Two-dimensional C₂¹¹⁺ at a bond length of 1.5, odd in x and z: a lower bound from the local energy, built term by term

An electron moves in the xz plane around two fixed nuclei on the z axis: A, of charge 6, at z = −0.75, and B, of charge 6, at z = 0.75. Its distances are a from A and b from B. E is the lowest level that is odd in x and z. In atomic units, without the constant Coulomb energy between A and B,
  H = −∇²/2 + V, with V = −6/a − 6/b.
A large variational calculation gives E ≈ −11.71660 (computed), and the continuum for this symmetry starts at 0. The task is to prove a lower bound without a basis set.

Use the elliptic coordinates λ = 2(a + b)/3 and μ = 2(a − b)/3, and let p = λ² − μ², so that λ ≥ 1, −1 ≤ μ ≤ 1 and V = −16λ/p. The lowest state is unique and has no nodes beyond those that its symmetry forces, so it is χ times a function of λ and μ that is even in μ, where χ = xz. As ∇²χ = 0, ∇²(χf) = χΔf, where Δf = ∇²f + 2∇χ·∇f/χ. Then
  |∇λ|² = 16(λ² − 1)/(9p), |∇μ|² = 16(1 − μ²)/(9p), ∇λ·∇μ = 0, Δλ = 80λ/(9p) − 32/(9λp), Δμ = 32/(9μp) − 80μ/(9p).

The local energy of φ = χ exp(−S) is
  W = Hφ/φ = V + ΔS/2 − |∇S|²/2.
For any state ψ of this form, integration by parts gives ⟨ψ|H − W|ψ⟩ = ∫|∇ψ − ψ∇φ/φ|²/2 ≥ 0, so E ≥ inf W (Barta's inequality). Here S must be finite inside the region. It may have cusps, but no kink across a line, which would add a delta function to W. W is concave in the coefficients of S, so optimizing them is a convex problem with one constraint for each configuration, and only a few constraints are active. Adding a multiple of f to S changes W at the rate Δf/2 − ∇S·∇f. It can raise the best bound by at most its coefficient times the sum of these rates, weighted by the active constraints' Lagrange multipliers. Limits are for ε → 0⁺. Where W diverges, the constraint is that its leading coefficient is not negative, and the rates are those of that coefficient. The rates use the printed coefficients. Multipliers and optimized values are only computed. The multipliers add up to 1, apart from those where W diverges, and negligible ones are left out. “Proved” means that W ≥ the bound, with its denominators cleared, was verified rigorously for all configurations by Bernstein subdivision. Proved bounds are rounded down, and the gaps and their percentages come from the bounds and E as printed.

Start with S = αλ, for which
  W = −16α/(9λp) − 8α²(λ² − 1)/(9p) + 8(5α − 18)λ/(9p).
With α = 6, E ≥ −32 is proved, which leaves a gap of 20 to the computed E.
At the optimum, the active constraints are:
  (1) λ = 1/ε + 1, μ = 0 (far away, in the midplane): W → −8α²/9, multiplier 1
  (2) λ = 1 + ε, μ = 1 (at B): εW → 4α/3 − 8, multiplier 8

Each new term comes from a scan of simple ones, with constants sized from the variational wave function. Every candidate in turn is added, with all the coefficients roughly optimized, and one is picked by how much of the gap it closes, with a penalty for a long Δf. The other candidates shown are sampled afterwards, favouring those that gain, but leaving out any that beat it or nearly tie. Pairs of the candidates shown are tried too, though some may be skipped. A pair is kept only if it looks clearly better than those tried that include the term picked and have no tiny coefficient. The search also tries dropping a term that it added earlier, or changing any constant in it. These tries are reported only when they are adopted.

Round 1. About 40 candidates are tried for a term βf, including these:
  f = μ⁴/λ², Δf = 32(10μ²/λ² − μ⁴/λ⁴ − 18μ⁴/λ²)/(9p).
  f = λ/(1 + λ), Δf = −16(2 − 2λ − 3λ²)/(9λ(1 + λ)²(λ² − μ²)).
  f = ln(2 + μ²), Δf = (96(1 − 2μ²)/(2 + μ²) + 64(μ⁴ − μ²)/(2 + μ²)²)/(9p).
  f = μ⁴, Δf = 64(5μ² − 8μ⁴)/(9p).
  f = 1/λ, Δf = −16/(3λp).
  f = μ²/(1 + λ), Δf = (96(1 − 2μ²)/(1 + λ) + 32μ²/(λ(1 + λ)²) − 80λμ²/(1 + λ)² + 32μ²(λ² − 1)/(1 + λ)³)/(9p).
With all the coefficients optimized again:
  f | rates at (1), (2) | weighted sum | best β | bound
  μ⁴/λ² | 0, −8 | −64 | −0.80 | −14.3
  λ/(1 + λ) | 0, 0.33 | 2.6 | 3.6 | −23.4
  ln(2 + μ²) | 0, −0.89 | −7.1 | −3.1 | −13.8
  μ⁴ | 0, −5.3 | −42 | −0.69 | −15.3
  1/λ | 0, −1.3 | −10 | −0.93 | −23.9
  μ²/(1 + λ) | 0, −1.7 | −14 | −2.0 | −12.8
Keep μ²/(1 + λ), so that S = αλ + βμ²/(1 + λ).
With β = −2 and α = 3.7, E ≥ −12.85 is proved, which leaves a gap of 1.1.
At the optimum, the active constraints are:
  (1) λ = 1.86, μ = 1 (on the axis, 0.65 from B): multiplier 0.61
  (2) λ = 1, μ = 0.76 (between A and B, 0.18 from B): W = −2888β²/5625 + 625α/99 − 749β/396 − 1250/33, multiplier 0.39
Constraint (1) lies on μ = 1, where
  W = −16β/(3(1 + λ)(λ² − 1)) + 16β/(9λ(1 + λ)²(λ² − 1)) − 40βλ/(9(1 + λ)²(λ² − 1)) + 16β/(9(1 + λ)³) − 16α/(9λ(λ² − 1)) + 8(5α − 18)λ/(9(λ² − 1)) − 8(α − β/(1 + λ)²)²/9.

Round 2. About 35 candidates are tried for a term γf, including these:
  f = ln(4 + μ) + ln(4 − μ), Δf = −32(48 − 97μ² + 4μ⁴)/(9(λ² − μ²)(μ² − 16)²).
  f = μ²/(2 + μ²), Δf = (96(1 − 2μ²)/(2 + μ²) + 32(10μ⁴ − 7μ²)/(2 + μ²)² + 128(μ⁴ − μ⁶)/(2 + μ²)³)/(9p).
  f = ln(λ² + μ²), Δf = 64(1 + 2λ² + 2μ²)/(9(λ² + μ²)²).
  f = μ⁴/λ².
With all the coefficients optimized again:
  f | rates at (1), (2) | weighted sum | best γ | bound
  ln(4 + μ) + ln(4 − μ) | 0.145, −0.148 | 0.031 | 2.5 | −12.79
  μ²/(2 + μ²) | −0.48, 0.17 | −0.23 | −0.99 | −12.63
  ln(λ² + μ²) | −4.1, 8.5 | 0.81 | 0.78 | −12.21
  μ⁴/λ² | 0.45, 2.4 | 1.2 | 0.095 | −12.71
Keep ln(λ² + μ²), so that S = αλ + βμ²/(1 + λ) + γ ln(λ² + μ²).
With γ = 0.8, β = −3.1 and α = 2.74, E ≥ −12.22 is proved, which leaves a gap of 0.50.
At the optimum, the active constraints are:
  (1) λ = 1.422, μ = 0.87 (0.41 from B): multiplier 0.78
  (2) λ = 1, μ = 0.75 (between A and B, 0.19 from B): multiplier 0.22
Constraint (2) lies on λ = 1, where
  W = 8β/9 + 16γ/(9(1 + μ²)) + 80γ/(9(1 + μ²)(1 − μ²)) − 80γμ²/(9(1 + μ²)(1 − μ²)) − 32γμ²/(9(1 + μ²)²) + 8(3α + 2β − 18)/(9(1 − μ²)) − 46βμ²/(9(1 − μ²)) − 8(βμ + 2γμ/(1 + μ²))²/9.

Round 3. About 35 candidates are tried for a term δf, including these:
  f = ln(2 + μ²).
  f = 1/λ², Δf = −32(1/λ⁴ + 2/λ²)/(9p).
  f = ln(4 + μ) + ln(4 − μ).
  f = μ⁴.
With all the coefficients optimized again:
  f | rates at (1), (2) | weighted sum | best δ | bound
  ln(2 + μ²) | −0.48, 0.72 | −0.22 | −1.8 | −11.94
  1/λ² | 2.2, −12 | −0.92 | −0.045 | −12.18
  ln(4 + μ) + ln(4 − μ) | 0.073, −0.18 | 0.017 | 5.7 | −12.17
  μ⁴ | −0.69, 7.0 | 1.0 | 0.079 | −12.16
Keep ln(2 + μ²), so that S = αλ + βμ²/(1 + λ) + γ ln(λ² + μ²) + δ ln(2 + μ²).
With δ = −1.8, γ = 0.6, β = −1.44 and α = 3.164, E ≥ −11.95 is proved, which leaves a gap of 0.23.
At the optimum, the active constraints are:
  (1) λ = 1.568, μ = 0.72 (0.64 from B): multiplier 0.66
  (2) λ = 1, μ = 0.81 (between A and B, 0.14 from B): multiplier 0.24
  (3) λ = 1.8, μ = 1 (on the axis, 0.60 from B): multiplier 0.1

Round 4. Try other constants in the term μ²/(1 + λ), written as μ²/(k + λ):
  k = 0.2: −11.854
  k = 0.5: −11.873
  k = 3: −12.146
  k = 5: −12.251
Keep k = 0.2, so that S = αλ + βμ²/(0.2 + λ) + γ ln(λ² + μ²) + δ ln(2 + μ²).
With δ = −2.17, γ = 0.64, β = −0.74 and α = 3.025, E ≥ −11.858 is proved, which leaves a gap of 0.14.
At the optimum, the active constraints are:
  (1) λ = 1.47, μ = 1 (on the axis, 0.35 from B): multiplier 0.31
  (2) λ = 1.48, μ = 0 (in the midplane): multiplier 0.27
  (3) λ = 1.286, μ = 0.78 (0.38 from B): multiplier 0.24
  (4) λ = 1, μ = 0.76 (between A and B, 0.18 from B): multiplier 0.18
Constraint (2) lies on μ = 0, where
  W = −16γ(λ² − 1)/(9λ⁴) + 16γ/(9λ⁴) − 16α/(9λ³) + 8(10γ + 3δ)/(9λ²) + 8(5α − 18)/(9λ) + 16β/(3λ²(0.2 + λ)) − 8(2γ/λ + α)²(λ² − 1)/(9λ²).

Round 5. About 30 candidates are tried for a term ηf, including these:
  f = λμ², Δf = 16(6λ − 2μ²/λ − 7λμ²)/(9p).
  f = ln(0.5 + λ² − μ²), Δf = (64(λ² − μ² − λ⁴ + μ⁴)/(0.5 + λ² − μ²)² − 192(1 − λ² − μ²)/(0.5 + λ² − μ²))/(9p).
  f = λ/(0.5 + λ), Δf = (−32/(λ(0.5 + λ)) + 80λ/(0.5 + λ) + 16(4 − 7λ²)/(0.5 + λ)² + 32(λ³ − λ)/(0.5 + λ)³)/(9p).
  f = ln(0.5 + μ²), Δf = (96(1 − 2μ²)/(0.5 + μ²) + 64(μ⁴ − μ²)/(0.5 + μ²)²)/(9p).
  f = 1/λ².
  f = ln(0.5 + λ²), Δf = (96(2λ² − 1)/(0.5 + λ²) + 64(λ² − λ⁴)/(0.5 + λ²)²)/(9p).
With all the coefficients optimized again:
  f | rates at (1), (2), (3), (4) | weighted sum | best η | bound
  λμ² | −9.1, 3.6, 0.61, 6.0 | −0.62 | −0.051 | −11.836
  ln(0.5 + λ² − μ²) | −3.1, −2.6, −2.0, 8.7 | −0.58 | −0.061 | −11.823
  λ/(0.5 + λ) | −0.415, −0.228, −0.137, 1.40 | 0.029 | 0.53 | −11.845
  ln(0.5 + μ²) | −3.1, 4.9, −0.13, 0.43 | 0.41 | 0.048 | −11.842
  1/λ² | 2.6, 1.4, 1.5, −13 | −0.80 | −0.047 | −11.835
  ln(0.5 + λ²) | −2.98, −1.66, −0.580, 8.42 | 0.0044 | no gain (meaning under about 1% of what is left to gain)
Some of their pairs, including the one that looked best, as ηf + ζg:
  f | g | best η, ζ | bound
  ln(0.5 + μ²) | 1/λ² | 0.19, −0.097 | −11.763
  λ/(0.5 + λ) | ln(0.5 + μ²) | 1.9, 0.30 | −11.782
  ln(0.5 + λ² − μ²) | 1/λ² | −0.050, −0.039 | −11.804
  ln(0.5 + λ² − μ²) | λ/(0.5 + λ) | −0.053, 0.54 | −11.812
Keep ln(0.5 + μ²) and 1/λ², so that S = αλ + βμ²/(0.2 + λ) + γ ln(λ² + μ²) + δ ln(2 + μ²) + η ln(0.5 + μ²) + ζ/λ².
With ζ = −0.096, η = 0.2, δ = −3.06, γ = 0.23, β = −0.222 and α = 3.533, E ≥ −11.764 is proved, which leaves a gap of 0.047.
At the optimum, the active constraints are:
  (1) λ = 1.495, μ = 0.54 (0.72 from B): multiplier 0.38
  (2) λ = 1.09, μ = 0.72 (0.28 from B): multiplier 0.35
  (3) λ = 1.25, μ = 1 (on the axis, 0.19 from B): multiplier 0.16
  (4) λ = 1.83, μ = 1 (on the axis, 0.62 from B): multiplier 0.11

Round 6. About 12 candidates are tried for a term κf, including these:
  f = λμ².
  f = μ⁴/λ².
  f = ln(0.5 + λ² − μ²).
  f = ln(1.2 − μ²), Δf = (96(2μ² − 1)/(1.2 − μ²) + 64(μ⁴ − μ²)/(1.2 − μ²)²)/(9p).
  f = μ⁴.
  f = ln(1.3 + μ) + ln(1.3 − μ), Δf = −3200(507 − 1114μ² + 400μ⁴)/(9(100μ² − 169)²(λ² − μ²)).
With all the coefficients optimized again:
  f | rates at (1), (2), (3), (4) | weighted sum | best κ | bound
  λμ² | 2.52, 4.17, −11.5, −7.88 | −0.29 | −0.034 | −11.760
  μ⁴/λ² | 0.996, 3.55, −10.3, 0.336 | 0.0099 | no gain
  ln(0.5 + λ² − μ²) | −3.2, 1.6, 6.4, −4.8 | −0.16 | −0.0081 | −11.762
  ln(1.2 − μ²) | −2.7, −6.5, 47, 11 | 5.4 | 0.0068 | −11.744
  μ⁴ | 1.9, 5.2, −19, −4.5 | −0.99 | −0.023 | −11.747
  ln(1.3 + μ) + ln(1.3 − μ) | −1.6, −3.1, 14, 3.3 | 0.91 | 0.029 | −11.745
Some of their pairs, including the one that looked best, as κf + νg:
  f | g | best κ, ν | bound
  ln(0.5 + λ² − μ²) | ln(1.2 − μ²) | −0.029, 0.0084 | −11.742
  ln(0.5 + λ² − μ²) | μ⁴ | −0.016, −0.024 | −11.745
  μ⁴/λ² | μ⁴ | 0.039, −0.043 | −11.734
  λμ² | ln(1.2 − μ²) | −0.014, 0.0065 | −11.742
Keep μ⁴/λ² and μ⁴, so that S = αλ + βμ²/(0.2 + λ) + γ ln(λ² + μ²) + δ ln(2 + μ²) + η ln(0.5 + μ²) + ζ/λ² + κμ⁴/λ² + νμ⁴.
With ν = −0.043, κ = 0.04, ζ = −0.1, η = 0.02, δ = −2.345, γ = 0.22, β = −0.3445 and α = 3.5186, E ≥ −11.7348 is proved, which leaves a gap of 0.018.
At the optimum, the active constraints are:
  (1) λ = 1.171, μ = 0.78 (0.29 from B): multiplier 0.558
  (2) λ = 1.87, μ = 1 (on the axis, 0.65 from B): multiplier 0.23
  (3) λ = 1.346, μ = 0.38 (0.72 from B): multiplier 0.21
  (4) λ = 1.01, μ = 1 (on the axis, 0.0075 from B): multiplier 0.002

Round 7. About 4 candidates are tried for a term τf, including these:
  f = 1/(1.3 + μ) + 1/(1.3 − μ), Δf = −832000(507 − 914μ² + 200μ⁴)/(9(100μ² − 169)³(λ² − μ²)).
  f = μ²/(0.2 + μ²), Δf = (96(1 − 2μ²)/(0.2 + μ²) + 32(10μ⁴ − 7μ²)/(0.2 + μ²)² + 128(μ⁴ − μ⁶)/(0.2 + μ²)³)/(9p).
  f = ln(1.2 − μ²).
  f = λμ².
With all the coefficients optimized again:
  f | rates at (1), (2), (3), (4) | weighted sum | best τ | bound
  1/(1.3 + μ) + 1/(1.3 − μ) | 6.3, −12, 3.5, −1400 | −1.3 | −0.0020 | −11.7327
  μ²/(0.2 + μ²) | −0.599, −0.297, 2.30, −36.9 | 0.0066 | no gain
  ln(1.2 − μ²) | −4.5, 11, −3.0, 1300 | 2.0 | 0.0017 | −11.7326
  λμ² | 1.8, −7.8, 3.8, −140 | −0.27 | −0.043 | −11.7241
Keep λμ², so that S = αλ + βμ²/(0.2 + λ) + γ ln(λ² + μ²) + δ ln(2 + μ²) + η ln(0.5 + μ²) + ζ/λ² + κμ⁴/λ² + νμ⁴ + τλμ².
With τ = −0.043, ν = −0.032, κ = 0.043, ζ = −0.087, η = 0, δ = −2.033, γ = 0.19, β = −0.418 and α = 3.5723, E ≥ −11.7243 is proved, which leaves a gap of 0.0077.

In all, S = 3.5723λ − 0.418μ²/(0.2 + λ) + 0.19 ln(λ² + μ²) − 2.033 ln(2 + μ²) − 0.087/λ² + 0.043μ⁴/λ² − 0.032μ⁴ − 0.043λμ²
gives E ≥ −11.7243. The gap is 0.038% of the first one, and 0.066% of the binding energy. Optimized, all the terms give −11.7241, and leaving out one that was added earlier would give:
  without μ²/(0.2 + λ): −11.778
  without ln(λ² + μ²): −11.838
  without ln(2 + μ²): −11.792
  without ln(0.5 + μ²): −11.7241
  without 1/λ²: −11.772
  without μ⁴/λ²: −11.746
  without μ⁴: −11.746